The order of the low levels of two electrons on four charges 5/4 (line with spacings R, 3R/2 and R, R = 1.5 bohr)

Two electrons move in the continuum around fixed point charges: X(1), X(2), X(3) and X(4) lie on a line in that order, with spacings R, 3R/2 and R, where R = 1.5. In atomic units Ĥ = h₁ + h₂ + 1/r₁₂, with h = −∇²/2 − (5/4)/r_X(1) − (5/4)/r_X(2) − (5/4)/r_X(3) − (5/4)/r_X(4). Energies omit the Coulomb energy among the centres, 2·(25/16)/1.5 + (25/16)/2.25 + 2·(25/16)/3.75 + (25/16)/5.25 ≈ 3.909. The point group is D∞h, of whose rotations about the z axis only multiples of 45° are used to sort the states. Levels are numbered 1¹Σg⁺, 2¹Σg⁺, … in each sector. How much of their order can be proved?

Bounds are rounded outwards (lower ones down, upper ones up). Gaps come from the printed numbers.

The states of h below −0.67 are counted by the eigenvalues above 1 of its Birman–Schwinger kernel. Expanding that in 1540 Sturmians, with a bound on the rest, shows that eigenvalue number 24 is at most 0.986, so there are only 23: 5×σg + 4×σu + 3×πu + 2×πg + δg + δu. Gaussian orbitals |i⟩ approximate those, and σg + πg more allow for correlation. Bounds on their residuals prove h ≥ Σ eᵢ|i⟩⟨i| − 0.67(1 − P), where P projects on all 26. These are the main ones used below, with their radius about the centre of charge, their mean inverse distance from each kind of centre (which shows where they sit) and their e:

orbital | √⟨r²⟩ | ⟨1/r_X(1)⟩ | ⟨1/r_X(2)⟩ | e
1σg | 1.76 | 0.53 | 0.87 | −2.6088
1σu | 2.12 | 0.64 | 0.79 | −2.4339
2σg | 2.51 | 0.71 | 0.56 | −1.8564
2σu | 2.69 | 0.65 | 0.67 | −1.5404
1πu | 2.4 | 0.35 | 0.49 | −1.4461
1πg | 3.0 | 0.38 | 0.42 | −1.1985
3σg | 3.1 | 0.31 | 0.43 | −1.1871

Without repulsion a configuration has its bare energy, the sum of its e. A state with an electron outside P is only known to lie above −2.6088 − 0.67 = −3.2788, a ceiling on every bound from these orbitals. Bazley's projection restores part of the repulsion: by Cauchy–Schwarz, 1/r₁₂ is at least the operator that is (Q r₁₂ Q)⁻¹ on a set Q of configurations and 0 elsewhere, so that replacement lowers every level. Here Q holds all 676 products, and the true Ĥ in the same space gives upper bounds (26 s). Each gap is relative to the level's distance below the one-electron ion at −2.608.

level | leading configuration (uncertified) | its bare energy | lower | upper | gap
1¹Σg⁺ | (1σg)² 74% | −2.6088 − 2.6088 = −5.2176 | −4.766 | −4.753 | 0.61%
1³Σu⁺ | 1σg 1σu 98% | −2.6088 − 2.4339 = −5.0427 | −4.722 | −4.716 | 0.28%
1¹Σu⁺ | 1σg 1σu 86% | −2.6088 − 2.4339 = −5.0427 | −4.364 | −4.308 | 3.3%
2¹Σg⁺ | (1σu)² 63% | −2.4339 − 2.4339 = −4.8678 | −4.296 | −4.238 | 3.6%
1³Σg⁺ | 1σg 2σg 94% | −2.6088 − 1.8564 = −4.4652 | −4.100 | −4.089 | 0.74%
3¹Σg⁺ | 1σg 2σg 75% | −2.6088 − 1.8564 = −4.4652 | −3.974 | −3.922 | 4.0%
2³Σu⁺ | 1σu 2σg 83% | −2.4339 − 1.8564 = −4.2903 | −3.944 | −3.929 | 1.1%
2¹Σu⁺ | 1σu 2σg 56% | −2.4339 − 1.8564 = −4.2903 | −3.897 | −3.862 | 2.8%
3³Σu⁺ | 1σg 2σu 84% | −2.6088 − 1.5404 = −4.1492 | −3.733 | −3.701 | 2.9%
1³Πu | 1σg 1πu 93% | −2.6088 − 1.4461 = −4.0549 | −3.692 | −3.679 | 1.2%
1¹Πu | 1σg 1πu 87% | −2.6088 − 1.4461 = −4.0549 | −3.655 | −3.633 | 2.1%
2³Σg⁺ | 1σu 2σu 88% | −2.4339 − 1.5404 = −3.9743 | −3.590 | −3.559 | 3.3%
1¹Πg | 1σu 1πu 59% | −2.4339 − 1.4461 = −3.8800 | −3.573 | −3.566 | 0.73%
1³Πg | 1σu 1πu 64% | −2.4339 − 1.4461 = −3.8800 | −3.559 | −3.550 | 0.96%
3¹Σu⁺ | 1σg 2σu 40% | −2.6088 − 1.5404 = −4.1492 | −3.545 | −3.454 | 11%
4¹Σg⁺ | 1σg 3σg 55% | −2.6088 − 1.1871 = −3.7959 | −3.522 | −3.488 | 3.9%
3³Σg⁺ | 1σg 3σg 90% | −2.6088 − 1.1871 = −3.7959 | −3.485 | −3.471 | 1.6%
5¹Σg⁺ | 1σg 3σg 30% | −2.6088 − 1.1871 = −3.7959 | −3.441 | −3.385 | 7.2%
2³Πg | 1σg 1πg 61% | −2.6088 − 1.1985 = −3.8073 | −3.427 | −3.408 | 2.4%
2¹Πg | 1σg 1πg 50% | −2.6088 − 1.1985 = −3.8073 | −3.376 | −3.343 | 4.5%
4³Σu⁺ | 1σu 3σg 60% | −2.4339 − 1.1871 = −3.6210 | −3.354 | −3.344 | 1.4%
4¹Σu⁺ | 1σu 3σg 45% | −2.4339 − 1.1871 = −3.6210 | −3.343 | −3.311 | 4.6%

The same calculation puts every other level at −3.308 or above, so exactly 9·1 + 3·2 + 7·3 + 3·6 = 54 states lie lower, counting each level's spin and spatial degeneracy. The proved order is 1¹Σg⁺ < 1³Σu⁺ < 1¹Σu⁺ < 2¹Σg⁺ < 1³Σg⁺ < {3¹Σg⁺, 2³Σu⁺} < 2¹Σu⁺ < 3³Σu⁺ < 1³Πu < 1¹Πu < {2³Σg⁺, 1¹Πg, 1³Πg} < {3¹Σu⁺, 4¹Σg⁺, 3³Σg⁺} < {5¹Σg⁺, 2³Πg} < {2¹Πg, 4³Σu⁺, 4¹Σu⁺}, with chains of overlapping enclosures in braces. Within braces, 1¹Πg lies below 1³Πg; 4¹Σg⁺ lies below 3³Σg⁺; 4³Σu⁺ lies below 4¹Σu⁺.

Separate Temple–Lehmann bounds with correlated Gaussians narrow 1¹Σg⁺ to [−4.755293, −4.7552813], 1³Σu⁺ to [−4.71664631, −4.71663962], 1¹Σu⁺ to [−4.3191747, −4.3191274], 2¹Σg⁺ to [−4.250092, −4.250056] and 3¹Σg⁺ to [−3.936333, −3.936256].

Where one configuration makes up at least half of both a triplet and a singlet of the same symmetry, the best of these enclosures test Hund's rule. The means are those of the pure configuration in each spin:

configuration | levels | ⟨r₁₂⟩ | ⟨1/r₁₂⟩ | singlet − triplet | lower level
1σg 1σu | 1³Σu⁺, 1¹Σu⁺ | 3.31, 1.58 | 0.340, 0.846 | [0.39746492, 0.39751891] | triplet
1σg 2σg | 1³Σg⁺, 3¹Σg⁺ | 2.88, 2.60 | 0.411, 0.615 | [0.152667, 0.163744] | triplet
1σu 2σg | 2³Σu⁺, 2¹Σu⁺ | 3.33, 2.44 | 0.402, 0.626 | [0.032, 0.082] | triplet
1σg 1πu | 1³Πu, 1¹Πu | 2.88, 2.60 | 0.408, 0.497 | [0.024, 0.059] | triplet
1σu 1πu | 1³Πg, 1¹Πg | 2.98, 2.93 | 0.396, 0.442 | [−0.023, −0.007] | singlet
1σg 3σg | 3³Σg⁺, 4¹Σg⁺ | 3.39, 3.34 | 0.343, 0.394 | [−0.051, −0.003] | singlet
1σg 1πg | 2³Πg, 2¹Πg | 3.21, 3.15 | 0.376, 0.425 | [0.032, 0.084] | triplet